Bounds on Li₂He⁶⁺ (isosceles triangle with apex angle 150°, R = 1 bohr) carried over from other molecules

Two electrons move in the continuum around fixed nuclei: Li(1) and Li(2) are each a distance R from He, at an angle of 150°, where R = 1. In atomic units Ĥ = h₁ + h₂ + 1/r₁₂, with h = −∇²/2 − 3/r_Li(1) − 2/r_He − 3/r_Li(2). Energies omit the nuclear repulsion, 2·6/1 + 9/1.9319 ≈ 16.659. The point group is C2v, with Li(1) at (0, 0.97, −0.06), He at (0, 0, 0.19) and Li(2) at (0, −0.97, −0.06). How well do certified results for other charges and sizes bound the energy E of its lowest singlet and triplet, with no new integral?

Bounds are rounded outwards (lower ones down, upper ones up), with L/κ and its weighted sum rounded down and the cost of missing charge up. Percentages come from the printed numbers.

Let another molecule have the certified lower bound L, and fit on some of these centres when enlarged κ times. Scaling gives κT − ΣZ/r + 1/r₁₂ ≥ L/κ with its charges Z, where T is the kinetic energy. Averaging over equivalent placings shares those charges out. From a library of solved molecules of comparable charge and size, a linear program picks some, with weights w that use no more repulsion than Ĥ has (Σw ≤ 1), and leave a share t = 1 − Σwκ ≥ 0 of T. If charges totalling z are missing once w is rounded down, they and tT are bounded like a hydrogenic atom, which costs z²/t for singlets and 5z²/(8t) for triplets. Then E is at least Σ wL/κ less that cost. Each row names a molecule, its charges and the centres that it is put on, and κ is the first two centres' distance here over that in the molecule (rounded up if irrational).

singlets of diatomics | L | κ | Z at Li(1) | Z at He | L/κ | w
Li₂⁴⁺ (3, 3) on Li(1), He | −13.512 | 1/1.25 = 0.8 | 1.5 | 3 | −16.890 | 0.242
Li₂⁴⁺ (3, 3) on Li(1), Li(2) | −10.670 | 1.931852/3 ≈ 0.64396 | 3 | 0 | −16.570 | 0.211
Be₂⁶⁺ (4, 4) on Li(1), He | −23.854 | 1/1 = 1 | 2 | 4 | −23.854 | 0.317
C₂¹⁰⁺ (6, 6) on Li(1), Li(2) | −44.857 | 1.931852/1.25 ≈ 1.54549 | 6 | 0 | −29.025 | 0.227
weighted sum |  | 0.99730179 | 2.992 | 1.994 | −21.7341 | 0.997

With z = 2·0.008 + 0.006 and t = 0.00269821, E ≥ −21.7341 − 0.1794 = −21.9135.

singlets of up to three centres | L | κ | Z at Li(1) | Z at He | L/κ | w
He₃⁴⁺ (2, 2, 2) on Li(1), He, Li(2) | −9.668 | 1/1.25 = 0.8 | 2 | 2 | −12.085 | 0.408
Li₃⁷⁺ (3, 3, 3) on Li(1), He, Li(2) | −23.043 | 1/0.8 = 1.25 | 3 | 3 | −18.435 | 0.367
B₂⁸⁺ (5, 5) on Li(1), He | −32.327 | 1/1.25 = 0.8 | 2.5 | 5 | −40.409 | 0.016
B₂⁸⁺ (5, 5) on Li(1), Li(2) | −29.508 | 1.931852/2 ≈ 0.96593 | 5 | 0 | −30.549 | 0.208
weighted sum |  | 0.99886344 | 2.997 | 1.997 | −18.6971 | 0.999

With z = 2·0.003 + 0.003 and t = 0.00113656, E ≥ −18.6971 − 0.0713 = −18.7684. From above, the library's best singlet trial function for this shape, that of Li₂H⁵⁺ (3, 1, 3) on Li(1), He, Li(2), with κ = 1, has T ≤ 8.231, 1/r₁₂ ≤ 0.665 and Σ1/r ≥ 3.399 at Li(1)/Li(2) and 2.302 at He, so E ≤ 8.231 + (0.665 − 6·3.399 − 2·2.302) ≤ −16.102.

triplets of diatomics | L | κ | Z at Li(1) | Z at He | L/κ | w
LiHe³⁺ (3, 2) on He, Li(1) | −9.062 | 1/1.5 = 2/3 | 1 | 3 | −13.593 | 0.461
BeLi⁵⁺ (4, 3) on He, Li(1) | −17.246 | 1/1.25 = 0.8 | 1.5 | 4 | −21.558 | 0.153
C₂¹⁰⁺ (6, 6) on Li(1), Li(2) | −44.837 | 1.931852/1.25 ≈ 1.54549 | 6 | 0 | −29.012 | 0.286
C₂¹⁰⁺ (6, 6) on Li(1), Li(2) | −43.352 | 1.931852/1.5 ≈ 1.28791 | 6 | 0 | −33.661 | 0.097
weighted sum |  | 299001223/300000000 | 2.9885 | 1.995 | −21.1273 | 0.997

With z = 2·0.0115 + 0.005 and t = 998777/300000000, E ≥ −21.1273 − 0.1472 = −21.2745.

triplets of up to three centres | L | κ | Z at Li(1) | Z at He | L/κ | w
He₃⁴⁺ (2, 2, 2) on Li(1), He, Li(2) | −9.062 | 1/1.25 = 0.8 | 2 | 2 | −11.328 | 0.5
BeHe₂⁶⁺ (2, 4, 2) on Li(1), He, Li(2) | −17.891 | 1/1 = 1 | 2 | 4 | −17.891 | 0.131
Li₃⁷⁺ (3, 3, 3) on Li(1), He, Li(2) | −21.275 | 1/0.8 = 1.25 | 3 | 3 | −17.020 | 0.157
C₂¹⁰⁺ (6, 6) on Li(1), Li(2) | −43.352 | 1.931852/1.5 ≈ 1.28791 | 6 | 0 | −33.661 | 0.21
weighted sum |  | 0.9977111 | 2.993 | 1.995 | −17.7487 | 0.998

With z = 2·0.007 + 0.005 and t = 0.0022889, E ≥ −17.7487 − 0.0986 = −17.8473. From above, the library's best triplet trial function for this shape, that of Li₂H⁵⁺ (3, 1, 3) on Li(1), He, Li(2), with κ = 1, has T ≤ 8.970, 1/r₁₂ ≤ 0.568 and Σ1/r ≥ 3.507 at Li(1)/Li(2) and 2.184 at He, so E ≤ 8.970 + (0.568 − 6·3.507 − 2·2.184) ≤ −15.872.

Solving this system directly shows the losses. In brackets is each bound's distance from the direct upper bound, relative to the ionization energy (the ion's ground energy, from a separate trial function, less this level's upper bound: −8.717 + 16.385 = 7.668 for ¹A₁, −8.717 + 16.029 = 7.312 for ³B₂):

spin | direct enclosure | direct, without electron repulsion | carried lower bounds | carried upper bound
singlet | [−16.3855250, −16.3854696] | −17.446 (14%) | −21.9135 (72%), −18.7684 (31%) | −16.102 (3.7%)
triplet | [−16.0298061, −16.0297856] | −16.704 (9.2%) | −21.2745 (72%), −17.8473 (25%) | −15.872 (2.2%)